Comparing two shapes by bounds, starting from 4 electrons in 5 orbitals of the molecule [SiH3]C1=BC2CC12

The molecule C₄H₇BSi (SMILES [SiH3]C1=BC2CC12, with its heavy atoms numbered from the left). Bond lengths in Å: Si–C2 1.84; C2–B 1.40. We keep 4 electrons in 5 localized RHF/6-31G orbitals, and freeze the other 46. Filled in the mean field: 1 = σ(C2–B), 2 = σ(Si–C2). Empty: 3 = p(B), 4 = σ*(Si–C2), 5 = σ*(C2–B).
H = Σ h_pq E_pq + ½ Σ (pq|rs) (E_pq E_rs − δ_qr E_ps), where E_pq = a†_p↑ a_q↑ + a†_p↓ a_q↓. It is defined by these rounded integrals, in millihartree, with h_pq = h_qp and (pq|rs) = (qp|rs) = (rs|pq). Any others are small, and are set to zero.
h11 = −2113, h22 = −1978, h33 = −960, h44 = −1079, h55 = −1080, h12 = −100, h13 = −49, h14 = 17, h15 = −229, h23 = −14, h24 = 291, h25 = −9, h34 = −17, h35 = −162, h45 = 57
(11|11) = 650, (11|22) = 386, (11|33) = 423, (11|44) = 327, (11|55) = 597, (22|22) = 602, (22|33) = 250, (22|44) = 480, (22|55) = 399, (33|33) = 485, (33|44) = 214, (33|55) = 426, (44|44) = 436, (44|55) = 339, (55|55) = 591
(12|12) = 17, (13|13) = 30, (14|14) = 11, (15|15) = 129, (23|23) = 5, (24|24) = 108, (25|25) = 23, (34|34) = 2, (35|35) = 31, (45|45) = 15
(11|12) = −7, (11|13) = 23, (11|14) = 9, (11|15) = 45, (11|23) = −5, (11|24) = −103, (11|25) = 28, (11|34) = −3, (11|35) = −12, (11|45) = 3, (22|12) = 21, (22|13) = 16, (22|14) = −16, (22|15) = 96, (22|23) = 19, (22|24) = −97, (22|25) = −29, (22|34) = −13, (22|35) = −7, (22|45) = 17, (33|12) = −22, (33|13) = 8, (33|14) = 14, (33|15) = −59, (33|23) = −15, (33|24) = −49, (33|25) = 20, (33|34) = 4, (33|35) = −14, (33|45) = 2, (44|12) = 15, (44|13) = 12, (44|14) = −12, (44|15) = 82, (44|23) = 14, (44|24) = −55, (44|25) = −21, (44|34) = −11, (44|35) = −7, (44|45) = 15, (55|12) = −7, (55|13) = 13, (55|14) = 7, (55|15) = 48, (55|23) = −3, (55|24) = −113, (55|25) = 17, (55|34) = −6, (55|35) = −10, (55|45) = 10
(12|13) = −5, (12|14) = −12, (12|15) = 18, (12|23) = 6, (12|24) = −7, (12|25) = 9, (12|34) = −3, (12|35) = 7, (12|45) = −9, (13|14) = 4, (13|15) = 11, (13|23) = −6, (13|24) = −7, (13|34) = 2, (13|35) = −27, (14|15) = −7, (14|23) = −4, (14|24) = 2, (14|25) = −7, (14|34) = 2, (14|35) = −6, (14|45) = 9, (15|23) = 9, (15|24) = −45, (15|25) = −11, (15|34) = −7, (15|35) = −11, (15|45) = 7, (23|24) = −5, (23|34) = −3, (23|35) = 6, (24|25) = 6, (24|34) = 7, (24|35) = 6, (24|45) = −12, (25|35) = 2, (25|45) = −15, (34|35) = −2, (35|45) = −4

H′ is for the same electrons at another shape. The molecule C₄H₇BSi (SMILES [SiH3]C1=BC2CC12, with its heavy atoms numbered from the left), with its C4–C5 bond stretched from 1.51 to 1.90 Å. Bond lengths in Å: Si–C2 1.84; C2–B 1.41. The orbitals are named as before.
H′ has the same form, plus the constant 30 for the change in the energy of the nuclei and frozen electrons:
h11 = −2113, h22 = −1974, h33 = −973, h44 = −1078, h55 = −1087, h12 = −102, h13 = −55, h14 = 17, h15 = −230, h23 = −13, h24 = 290, h25 = −9, h34 = −19, h35 = −178, h45 = 57
(11|11) = 651, (11|22) = 385, (11|33) = 427, (11|44) = 328, (11|55) = 599, (22|22) = 602, (22|33) = 248, (22|44) = 481, (22|55) = 400, (33|33) = 493, (33|44) = 213, (33|55) = 429, (44|44) = 438, (44|55) = 341, (55|55) = 594
(12|12) = 17, (13|13) = 31, (14|14) = 11, (15|15) = 131, (23|23) = 5, (24|24) = 108, (25|25) = 23, (34|34) = 2, (35|35) = 32, (45|45) = 15
(11|12) = −7, (11|13) = 26, (11|14) = 9, (11|15) = 46, (11|23) = −6, (11|24) = −102, (11|25) = 28, (11|34) = −3, (11|35) = −11, (11|45) = 3, (22|12) = 21, (22|13) = 18, (22|14) = −17, (22|15) = 97, (22|23) = 20, (22|24) = −97, (22|25) = −28, (22|34) = −12, (22|35) = −5, (22|45) = 16, (33|12) = −22, (33|13) = 5, (33|14) = 15, (33|15) = −62, (33|23) = −15, (33|24) = −48, (33|25) = 21, (33|34) = 4, (33|35) = −12, (33|45) = 2, (44|12) = 15, (44|13) = 13, (44|14) = −12, (44|15) = 82, (44|23) = 14, (44|24) = −56, (44|25) = −20, (44|34) = −10, (44|35) = −5, (44|45) = 15, (55|12) = −6, (55|13) = 15, (55|14) = 7, (55|15) = 50, (55|23) = −3, (55|24) = −114, (55|25) = 17, (55|34) = −5, (55|35) = −9, (55|45) = 11
(12|13) = −5, (12|14) = −12, (12|15) = 18, (12|23) = 6, (12|24) = −7, (12|25) = 9, (12|34) = −3, (12|35) = 7, (12|45) = −9, (13|14) = 4, (13|15) = 12, (13|23) = −6, (13|24) = −8, (13|34) = 2, (13|35) = −28, (14|15) = −7, (14|23) = −4, (14|24) = 2, (14|25) = −7, (14|34) = 2, (14|35) = −6, (14|45) = 9, (15|23) = 9, (15|24) = −45, (15|25) = −11, (15|34) = −8, (15|35) = −10, (15|45) = 8, (23|24) = −4, (23|34) = −3, (23|35) = 6, (24|25) = 6, (24|34) = 7, (24|35) = 5, (24|45) = −12, (25|35) = 2, (25|45) = −15, (34|35) = −2, (35|45) = −4

What does the change of shape cost in the lowest singlet level? Bound it from both sides. The answer is for these Hamiltonians, not the real molecule. The exact low levels and their states were computed first, by diagonalization. No proof relies on them, but they were used to pose the problem, and help to choose where to start, which bounds to try or keep and when to stop. A ket such as |u2d00⟩ is the normalized, spin-adapted configuration with those occupations n1, n2, …, where u and d are single electrons that raise and lower the running spin by ½ (Condon–Shortley phases, creators in orbital order). Numbers are shown rounded, so 0.00 need not be exactly zero, and bounds are rounded outwards. Any number whose inputs aren't all shown comes from unrounded values, and a list of the lowest or largest may stop within a tie.

Setting up
E₁ ≤ E₂ ≤ … are the levels of H on the 50 singlet configurations of 4 electrons.
Measure energies from ⟨22000|H|22000⟩ = 2h11 + 2h22 + (11|11) + (22|22) + 4(11|22) − 2(12|12) = −2·2113 − 2·1978 + 650 + 602 + 4·386 − 2·17 = −5420. The mean field of |22000⟩, F_pq = h_pq + Σ_r n_r [(pq|rr) − ½(pr|rq)], has F11 = −708, F22 = −621, F33 = 351, F44 = 416, F55 = 760, F12 = −86, F34 = −48, F35 = −211 and F45 = 98, with the rest at most 1 in size.
The lowest diagonal energies:
  |22000⟩ at 0
  ⟨u2d00|H|u2d00⟩ = F33 − F11 − (11|33) + 2(13|13) = 351 + 708 − 423 + 2·30 = 696 (σ(C2–B) → p(B))
  ⟨2ud00|H|2ud00⟩ = F33 − F22 − (22|33) + 2(23|23) = 351 + 621 − 250 + 2·5 = 732 (σ(Si–C2) → p(B))
  |2u0d0⟩ at 773, |u20d0⟩ at 819
E′₁ ≤ E′₂ ≤ … are the levels of H′ on the 50 singlet configurations of 4 electrons. In the working for a level of H′, every H and integral refers to H′. The mean field of |22000⟩ in H′ has F11 = −709, F22 = −619, F33 = 341, F44 = 421, F55 = 757, F12 = −88, F34 = −49, F35 = −222 and F45 = 96, with the rest at most 1 in size.
The lowest diagonal energies:
  |22000⟩ at 35
  ⟨u2d00|H′|u2d00⟩ = 35 + F33 − F11 − (11|33) + 2(13|13) = 35 + 341 + 709 − 427 + 2·31 = 720 (σ(C2–B) → p(B))
  ⟨2ud00|H′|2ud00⟩ = 35 + F33 − F22 − (22|33) + 2(23|23) = 35 + 341 + 619 − 248 + 2·5 = 757 (σ(Si–C2) → p(B))
  |2u0d0⟩ at 810, |u20d0⟩ at 859

Second-order estimates
A configuration with coupling r that lies Δ higher should lower a state by the gain √(Δ²/4 + r²) − Δ/2 ≈ r²/Δ. Summed gains give estimates but prove nothing:
  E₁ from |22000⟩: 0 − 8.2 for |20020⟩ (r = 108, Δ = 1408) − 8.1 for |02002⟩ (r = 129, Δ = 2047) − 2.4 for |uu0dd⟩ (r = −66, Δ = 1801.5) − 3.3 for the rest = −22
  E′₁ from |22000⟩: 35 − 8.4 for |02002⟩ (r = 131, Δ = 2043) − 8.2 for |20020⟩ (r = 108, Δ = 1412) − 2.4 for |uu0dd⟩ (r = −66, Δ = 1801.5) − 3.4 for the rest = 13

A lower bound on E′₂
Bounds on E′₂, E′₃, E′₄ and E′₅ were sought with 519 choices of the squares to drop, and the one below was picked for a wide gap, favouring fewer states to follow. For any occupations ν, put ρ_pp = n_p − ν_p and, for p < q, ρ_pq = E_pq + E_qp. With a and b running over these pairs, H = c + Σ u_a ρ_a + W, where W = ½ Σ (a|b) ρ_a ρ_b and u_pq = h_pq + Σ_r [ν_r (pq|rr) − ½(pr|rq)]. Any part of W with a positive definite matrix is a sum of squares and can be dropped, as in Onsager's argument.
Take ν from |22000⟩, so that u_pq = F_pq + ½ Σ_r (ν_r − 1)(pr|rq):
  u11 = −709 + ½(651 + 17 − 31 − 11 − 131) = −461.5
  u22 = −619 + ½(17 + 602 − 5 − 108 − 23) = −377.5
  u33 = 341 + ½(31 + 5 − 493 − 2 − 32) = 95.5
  u44 = 421 + ½(11 + 108 − 2 − 438 − 15) = 253
  u55 = 757 + ½(131 + 23 − 32 − 15 − 594) = 513.5
  u12 = −73.5, u13 = 18.5, u14 = 1, u15 = 13, u23 = 10.5, u24 = −16.5, u25 = −9.5, u34 = −44, u35 = −205.5, u45 = 83.5
There W has the mean ½ Σ (pq|pq)⟨ρ_pq²⟩ = 31 + 11 + 131 + 5 + 108 + 23 = 309, so c = −274. The rounded matrix (a|b) is positive definite, by an exact check, once 1 is added to each (pq|pq) with p < q. As ρ_pq² ≤ 4, this shows that W ≥ −½·1·4·10 = −20. That leaves the one-electron operator 1384 + Σ u_pq E_pq. Rotating the orbitals to diagonalize u turns its diagonal into −505.2, −335.5, 12.1, 229.7 and 621.9. The lowest fillings in this sector:
  22000, one singlet: 1384 − 2·505.17 − 2·335.457 = −297.25
  21100, one singlet: −297.3 + 335.5 + 12.1 = 50.3
  12100, one singlet: −297.3 + 505.2 + 12.1 = 220.0
So E′₁ ≥ −298 and E′₂ ≥ 50.

A trial state for E′₁
Let ψ be the normalized lowest state in a trial space of selected configurations, with the mean μ (an upper bound), the residual r = (H − μ)ψ and the variance σ² = |r|². Select |22000⟩. Then μ = 35.0 and σ² = 38900. If the first level is E and the second is at least β > μ, then ⟨(H − E)(H − β)⟩ ≥ 0 gives Temple's bound E ≥ μ − σ²/(β − μ), whose last term is the loss. With β = 50, E′₁ ≥ 35.0 − 38900/15 = −2560.

A lower bound on E₂
Bounds on E₂, E₃, E₄ and E₅ were sought with 487 choices of the squares to drop, and the one below was picked for a wide gap, favouring fewer states to follow.
Take ν from |22000⟩, so that u_pq = F_pq + ½ Σ_r (ν_r − 1)(pr|rq):
  u11 = −708 + ½(650 + 17 − 30 − 11 − 129) = −459.5
  u22 = −621 + ½(17 + 602 − 5 − 108 − 23) = −379.5
  u33 = 351 + ½(30 + 5 − 485 − 2 − 31) = 109.5
  u44 = 416 + ½(11 + 108 − 2 − 436 − 15) = 249
  u55 = 760 + ½(129 + 23 − 31 − 15 − 591) = 517.5
  u12 = −71.5, u13 = 15, u14 = 3.5, u15 = 11, u23 = 10, u24 = −18, u25 = −11, u34 = −43, u35 = −193.5, u45 = 86
There W has the mean ½ Σ (pq|pq)⟨ρ_pq²⟩ = 30 + 11 + 129 + 5 + 108 + 23 = 306, so c = −306. The rounded matrix (a|b) is positive definite, by an exact check, once 1 is added to each (pq|pq) with p < q. As ρ_pq² ≤ 4, this shows that W ≥ −½·1·4·10 = −20. That leaves the one-electron operator 1352 + Σ u_pq E_pq. Rotating the orbitals to diagonalize u turns its diagonal into −502.1, −338.3, 32.7, 224.9 and 619.8. The lowest fillings in this sector:
  22000, one singlet: 1352 − 2·502.1 − 2·338.3 = −328.8
  21100, one singlet: −328.8 + 338.3 + 32.7 = 42.2
  12100, one singlet: −328.8 + 502.1 + 32.7 = 206.0
So E₁ ≥ −329 and E₂ ≥ 42.

A trial state for E₁
Select |22000⟩. Then μ = 0.0 and σ² = 38200. With β = 42, E₁ ≥ 0.0 − 38200/42 = −910. From here, aim for a window of at most 2 on E′₁ − E₁.

Now E′₁ − E₁ lies in [−298, 364], whose width has 333 from E′₁ and 329 from E₁.

Improving the trial state for E′₁
Each addition cancels its share of σ², but brings new residuals.
Candidates to add:
  |20020⟩ (σ(Si–C2)² → σ*(Si–C2)²): r = 108, Δ = 1412, gain 8.2, share 30%
  |uu0dd⟩ (σ(C2–B) σ(Si–C2) → σ*(Si–C2) σ*(C2–B)): r = −66, Δ = 1801.5, gain 2.4, share 11%
  |ud0ud⟩: r = 52, Δ = 1592.5, gain 1.7, share 7%
  |02002⟩ (σ(C2–B)² → σ*(C2–B)²): r = 131, Δ = 2043, gain 8.4, share 44%
This step's goal is to bring the window on E′₁ below 0.92. Steps of up to five configurations, from a longer list, were tried, but the best of each size falls short of that, so settle for a smaller one. Add |20020⟩, |uu0dd⟩ and |02002⟩, the best three of these for the window. Then μ = 16.9 and σ² = 6260. So E′₁ ≥ 16.85 − 6260/33.15 = −172.

Now E′₁ − E₁ lies in [−172, 345.9], whose width has 188.9 from E′₁ and 329 from E₁.

Improving the trial state for E₁
Candidates to add:
  |20020⟩ (σ(Si–C2)² → σ*(Si–C2)²): r = 108, Δ = 1408, gain 8.2, share 31%
  |uu0dd⟩ (σ(C2–B) σ(Si–C2) → σ*(Si–C2) σ*(C2–B)): r = −66, Δ = 1801.5, gain 2.4, share 11%
  |ud0ud⟩: r = 52, Δ = 1594.5, gain 1.7, share 7%
  |02002⟩ (σ(C2–B)² → σ*(C2–B)²): r = 129, Δ = 2047, gain 8.1, share 44%
This step's goal is to bring the window on E₁ below 0.92. Steps of up to five configurations, from a longer list, were tried, but the best of each size falls short of that, so settle for a smaller one. Add |20020⟩, |uu0dd⟩ and |02002⟩, the best three of these for the window. Then μ = −17.9 and σ² = 5970. So E₁ ≥ −17.9 − 5970/59.9 = −118.

Now E′₁ − E₁ lies in [−154.1, 134.9], whose width has 188.9 from E′₁ and 100.1 from E₁.

Improving the trial state for E′₁
Candidates to add:
  |20002⟩: r = 0.995·23 − 0.073·15 − 0.062·17 + 0.030·12 = 21, Δ = 2412, gain 0.18, share 7%
  |uud0d⟩: r = 0.995·15.6 − 0.030·35 − 0.062·16 = 13.5, Δ = 1820, gain 0.10, share 3%
  |ud0ud⟩: r = 0.995·52 − 0.0302·178 − 0.073·27 − 0.062·27 = 42.7, Δ = 1611, gain 1.1, share 29%
  |ud002⟩: r = 0.995·15.6 + 0.062·116 − 0.030·16 = 22, Δ = 2012, gain 0.24, share 8%
  |02200⟩ (σ(C2–B)² → p(B)²): r = 0.995·31 − 0.062·32 = 29, Δ = 1616, gain 0.52, share 13%
  |02u0d⟩ (σ(C2–B)² → p(B) σ*(C2–B)): r = 0.062·279 + 0.995·17 − 0.030·9.8 = 33.9, Δ = 1756, gain 0.65, share 18%
  |020ud⟩: r = −0.995·9.9 − 0.062·133 + 0.030·16 = −17.6, Δ = 1909, gain 0.16, share 5%
  |00022⟩: r = −0.0735·131 − 0.062·108 − 0.030·66 = −18.3, Δ = 3469, gain 0.097, share 5%
This step's goal is to bring the window on E′₁ below 0.92. Steps of up to six configurations were tried, but the best of each size falls short of that. Add all but |uud0d⟩ and |020ud⟩, the best six of these for the window. Then μ = 13.8 and σ² = 1230. So E′₁ ≥ 13.8 − 1231/36.2 = −20.3. Choosing by gain gives μ = 13.8, σ² = 1413, E′₁ ≥ −25.3.

Now E′₁ − E₁ lies in [−2.4, 131.8], whose width has 34.1 from E′₁ and 100.1 from E₁.

Improving the trial state for E₁
Candidates to add:
  |20002⟩: r = 0.995·23 − 0.074·15 − 0.061·17 + 0.030·12 = 21, Δ = 2423, gain 0.18, share 7%
  |uud0d⟩: r = 0.995·15.6 − 0.030·35.5 − 0.061·16 = 13.5, Δ = 1833, gain 0.099, share 3%
  |ud0ud⟩: r = 0.995·52 − 0.030·176 − 0.074·27 − 0.061·27 = 43, Δ = 1612, gain 1.1, share 31%
  |ud002⟩ (σ(C2–B) σ(Si–C2) → σ*(C2–B)²): r = 0.995·15.6 + 0.061·116 − 0.030·16 = 22, Δ = 2021, gain 0.24, share 8%
  |02200⟩ (σ(C2–B)² → p(B)²): r = 0.995·30 − 0.061·31 = 28, Δ = 1639, gain 0.48, share 13%
  |02u0d⟩ (σ(C2–B)² → p(B) σ*(C2–B)): r = 0.061·263 + 0.995·15.6 − 0.030·8.6 = 31.3, Δ = 1771, gain 0.55, share 16%
  |020ud⟩: r = −0.995·9.9 − 0.061·134.4 + 0.030·16 = −17.6, Δ = 1906, gain 0.16, share 5%
  |00022⟩: r = −0.074·129 − 0.061·108 − 0.030·66 = −18.1, Δ = 3473, gain 0.094, share 5%
This step's goal is to bring the window on E₁ below 0.92. Steps of up to six configurations were tried, but the best of each size falls short of that. Add all but |uud0d⟩ and |020ud⟩, the best six of these for the window. Then μ = −20.8 and σ² = 1130. So E₁ ≥ −20.79 − 1130/62.8 = −38.8. Choosing by gain gives μ = −20.8, σ² = 1306, E₁ ≥ −41.6.

Now E′₁ − E₁ lies in [0.4, 52.6], whose width has 34.1 from E′₁ and 18.1 from E₁.

Improving the trial state for E′₁
The largest |r| are 16 on |udud0⟩, 14 on |020ud⟩ and 13 on |uud0d⟩. Totals above each cut:
  above 5: eight configurations, gain 0.66, share 84%
  above 3: 17 configurations, gain 0.75, share 96%
  above 2: 22 configurations, gain 0.77, share 99%
  above 0.5: 34 configurations, gain 0.78, share 99.96%
This step's goal is to bring the window on E′₁ below 0.92. Of the cuts on |r| that were tried (10, 5, 3 and 2), take the highest that meets the goal. Add all above 3, and then any whose new residuals are above it, which takes the trial space from 10 to 31 configurations. Then μ = 12.97 and σ² = 24.4. So E′₁ ≥ 12.974 − 24.4/37.0 = 12.31.

Now E′₁ − E₁ lies in [33.01, 51.78], whose width has 0.67 from E′₁ and 18.1 from E₁.

Improving the trial state for E₁
The largest |r| are 15 on |udud0⟩, 14 on |020ud⟩ and 13 on |uud0d⟩. Totals above each cut:
  above 5: seven configurations, gain 0.55, share 81%
  above 3: 15 configurations, gain 0.66, share 95%
  above 2: 21 configurations, gain 0.68, share 99%
  above 0.5: 34 configurations, gain 0.69, share 99.98%
This step's goal is to bring the window on E₁ below 1.2. Of the cuts on |r| that were tried (10, 5, 3 and 2), take the highest that meets the goal. Add all above 3, and then any whose new residuals are above it, which takes the trial space from 10 to 28 configurations. Then μ = −21.49 and σ² = 30.6. So E₁ ≥ −21.49 − 30.6/63.5 = −21.98.

Result
E′₁ lies in [12.31, 12.98] and E₁ lies in [−21.98, −21.49]. So the change in energy, E′₁ − E₁, is between 12.31 + 21.49 = 33.8 and 12.98 + 21.98 = 34.96, or in [88.7, 91.8] kJ/mol. Diagonalization gives E′₁ − E₁ = 34.47 (computed). The trial means for E′₁ and E₁ are 0.010 and 0.016 too high, so their difference is off by 0.0060. Separate bounds can't use that cancellation, and their widths add up to 1.16.